Local energies for hard-core bosons on a graph of five sites and six bonds

The bonds ⟨ij⟩ are 1–2, 1–3, 2–3, 2–4, 3–4, 3–5. N bosons, at most one to a site, have H = Σ [V nᵢnⱼ − t(bᵢ†bⱼ + bⱼ†bᵢ)]. Enclose the lowest eigenvalue E₀ for
  (a) N = 2; t = 1; V = −2
  (b) N = 2; t = 2 on 2–3, 3–5 and 1 elsewhere; V = 1
  (c) N = 2; t = 1; V = −1

Bounds are rounded outwards (lower ones down, upper ones up). Percentages come from the rounded numbers as printed.

(a) No off-diagonal element is positive, so by Perron–Frobenius some ground state is nonnegative and has every symmetry. Up to the site permutation (1 4), the amplitudes (with their weights) are ψ₁ on 11000 (2), ψ₂ on 10100 (2), ψ₃ on 10010 (1), ψ₄ on 10001 (2), ψ₅ on 01100 (1), ψ₆ on 01001 (1), ψ₇ on 00101 (1). The weight w counts the configurations that share an amplitude. H is symmetric for the squared norm Σ wψ², and ⟨H⟩ = Σ wψ(Hψ)/Σ wψ². On the amplitudes, H acts as
  (Hψ)₁ = −2ψ₁ − ψ₂ − ψ₃ − ψ₅
  (Hψ)₂ = −ψ₁ − 2ψ₂ − ψ₃ − ψ₄ − ψ₅
  (Hψ)₃ = −2ψ₁ − 2ψ₂
  (Hψ)₄ = −ψ₂ − ψ₆ − ψ₇
  (Hψ)₅ = −2ψ₁ − 2ψ₂ − 2ψ₅ − ψ₆
  (Hψ)₆ = −2ψ₄ − ψ₅ − ψ₇
  (Hψ)₇ = −2ψ₄ − ψ₆ − 2ψ₇
The row sums are −5, −6, −4, −3, −7, −4, −5, so E₀ ≥ −7 (Gershgorin).

For any positive ψ, the lowest level is a weighted average of the entry-by-entry ratios Hψ/ψ, as the overlap of ψ with that nonnegative ground state shows. So the least ratio is a lower bound (Barta), while ⟨H⟩ is an upper bound. ψ = (4, 4, 3, 2, 5, 2, 2) gives Hψ = (−20, −22, −16, −8, −28, −11, −10), with ratios of about −5, −5.5, −5.33, −4, −5.6, −5.5, −5. The least gives E₀ ≥ −28/5 = −5.6, and ⟨H⟩ = (−160 − 176 − 48 − 32 − 140 − 22 − 20)/(32 + 32 + 9 + 8 + 25 + 4 + 4) = −299/57 ≤ −5.2456.

ψ = (10, 11, 8, 4, 14, 5, 4) gives Hψ = (−53, −58, −42, −20, −75, −26, −21), with ratios of about −5.3, −5.27, −5.25, −5, −5.36, −5.2, −5.25. The least gives E₀ ≥ −75/14 ≥ −5.3572, and ⟨H⟩ = (−1060 − 1276 − 336 − 160 − 1050 − 130 − 84)/(200 + 242 + 64 + 32 + 196 + 25 + 16) = −4096/775 ≤ −5.2851.

ψ = (58, 63, 46, 22, 82, 28, 22) gives Hψ = (−307, −334, −242, −113, −434, −148, −116), with ratios of about −5.29, −5.30, −5.26, −5.14, −5.29, −5.29, −5.27. The least gives E₀ ≥ −334/63 ≥ −5.3016, and ⟨H⟩ = (−35612 − 42084 − 11132 − 4972 − 35588 − 4144 − 2552)/(6728 + 7938 + 2116 + 968 + 6724 + 784 + 484) ≤ −5.2864.

Hence −5.3016 ≤ E₀ ≤ −5.2864, a gap of 0.46% of the trial energy's depth below the best unsymmetrized configuration (at −2). Numerically (uncertified) E₀ ≈ −5.2867, so the lower bound has 98% of the slack.

(b) Now
  (Hψ)₁ = ψ₁ − 2ψ₂ − ψ₃ − ψ₅
  (Hψ)₂ = −2ψ₁ + ψ₂ − ψ₃ − 2ψ₄ − ψ₅
  (Hψ)₃ = −2ψ₁ − 2ψ₂
  (Hψ)₄ = −2ψ₂ − ψ₆ − ψ₇
  (Hψ)₅ = −2ψ₁ − 2ψ₂ + ψ₅ − 2ψ₆
  (Hψ)₆ = −2ψ₄ − 2ψ₅ − 2ψ₇
  (Hψ)₇ = −2ψ₄ − 2ψ₆ + ψ₇
The row sums are −3, −5, −4, −4, −5, −6, −3, so E₀ ≥ −6.

ψ = (3, 4, 3, 4, 5, 6, 4) gives Hψ = (−13, −18, −14, −18, −21, −26, −16), with ratios of about −4.33, −4.5, −4.67, −4.5, −4.2, −4.33, −4. The least gives E₀ ≥ −14/3 ≥ −4.6667, and ⟨H⟩ = (−78 − 144 − 42 − 144 − 105 − 156 − 64)/(18 + 32 + 9 + 32 + 25 + 36 + 16) = −733/168 ≤ −4.3630.

ψ = (8, 11, 9, 10, 12, 14, 9) gives Hψ = (−35, −46, −38, −45, −54, −62, −39), with ratios of about −4.375, −4.18, −4.22, −4.5, −4.5, −4.43, −4.33. The least gives E₀ ≥ −9/2 = −4.5, and ⟨H⟩ = (−560 − 1012 − 342 − 900 − 648 − 868 − 351)/(128 + 242 + 81 + 200 + 144 + 196 + 81) = −4681/1072 ≤ −4.3666.

ψ = (48, 65, 52, 63, 75, 89, 57) gives Hψ = (−209, −284, −226, −276, −329, −390, −247), with ratios of about −4.35, −4.37, −4.35, −4.38, −4.39, −4.38, −4.33. The least gives E₀ ≥ −329/75 ≥ −4.3867, and ⟨H⟩ = (−20064 − 36920 − 11752 − 34776 − 24675 − 34710 − 14079)/(4608 + 8450 + 2704 + 7938 + 5625 + 7921 + 3249) ≤ −4.3703.

Hence −4.3867 ≤ E₀ ≤ −4.3703, a gap of 0.38% of the trial energy's depth below the best unsymmetrized configuration (at 0). Numerically E₀ ≈ −4.3704, so the lower bound has over 99% of the slack.

(c) Now
  (Hψ)₁ = −ψ₁ − ψ₂ − ψ₃ − ψ₅
  (Hψ)₂ = −ψ₁ − ψ₂ − ψ₃ − ψ₄ − ψ₅
  (Hψ)₃ = −2ψ₁ − 2ψ₂
  (Hψ)₄ = −ψ₂ − ψ₆ − ψ₇
  (Hψ)₅ = −2ψ₁ − 2ψ₂ − ψ₅ − ψ₆
  (Hψ)₆ = −2ψ₄ − ψ₅ − ψ₇
  (Hψ)₇ = −2ψ₄ − ψ₆ − ψ₇
The row sums are −4, −5, −4, −3, −6, −4, −4, so E₀ ≥ −6.

ψ = (4, 5, 4, 3, 6, 4, 3) gives Hψ = (−19, −22, −18, −12, −28, −15, −13), with ratios of about −4.75, −4.4, −4.5, −4, −4.67, −3.75, −4.33. The least gives E₀ ≥ −19/4 = −4.75, and ⟨H⟩ = (−152 − 220 − 72 − 72 − 168 − 60 − 39)/(32 + 50 + 16 + 18 + 36 + 16 + 9) = −261/59 ≤ −4.4237.

ψ = (14, 15, 13, 7, 19, 9, 7) gives Hψ = (−61, −68, −58, −31, −86, −40, −30), with ratios of about −4.36, −4.53, −4.46, −4.43, −4.53, −4.44, −4.29. The least gives E₀ ≥ −68/15 ≥ −4.5334, and ⟨H⟩ = (−1708 − 2040 − 754 − 434 − 1634 − 360 − 210)/(392 + 450 + 169 + 98 + 361 + 81 + 49) = −4.4625.

ψ = (61, 68, 58, 31, 86, 40, 30) gives Hψ = (−273, −304, −258, −138, −384, −178, −132), with ratios of about −4.48, −4.47, −4.45, −4.45, −4.47, −4.45, −4.4. The least gives E₀ ≥ −273/61 ≥ −4.4755, and ⟨H⟩ = (−33306 − 41344 − 14964 − 8556 − 33024 − 7120 − 3960)/(7442 + 9248 + 3364 + 1922 + 7396 + 1600 + 900) ≤ −4.4639.

Hence −4.4755 ≤ E₀ ≤ −4.4639, a gap of 0.33% of the trial energy's depth below the best unsymmetrized configuration (at −1). Numerically E₀ ≈ −4.4640, so the lower bound has over 99% of the slack.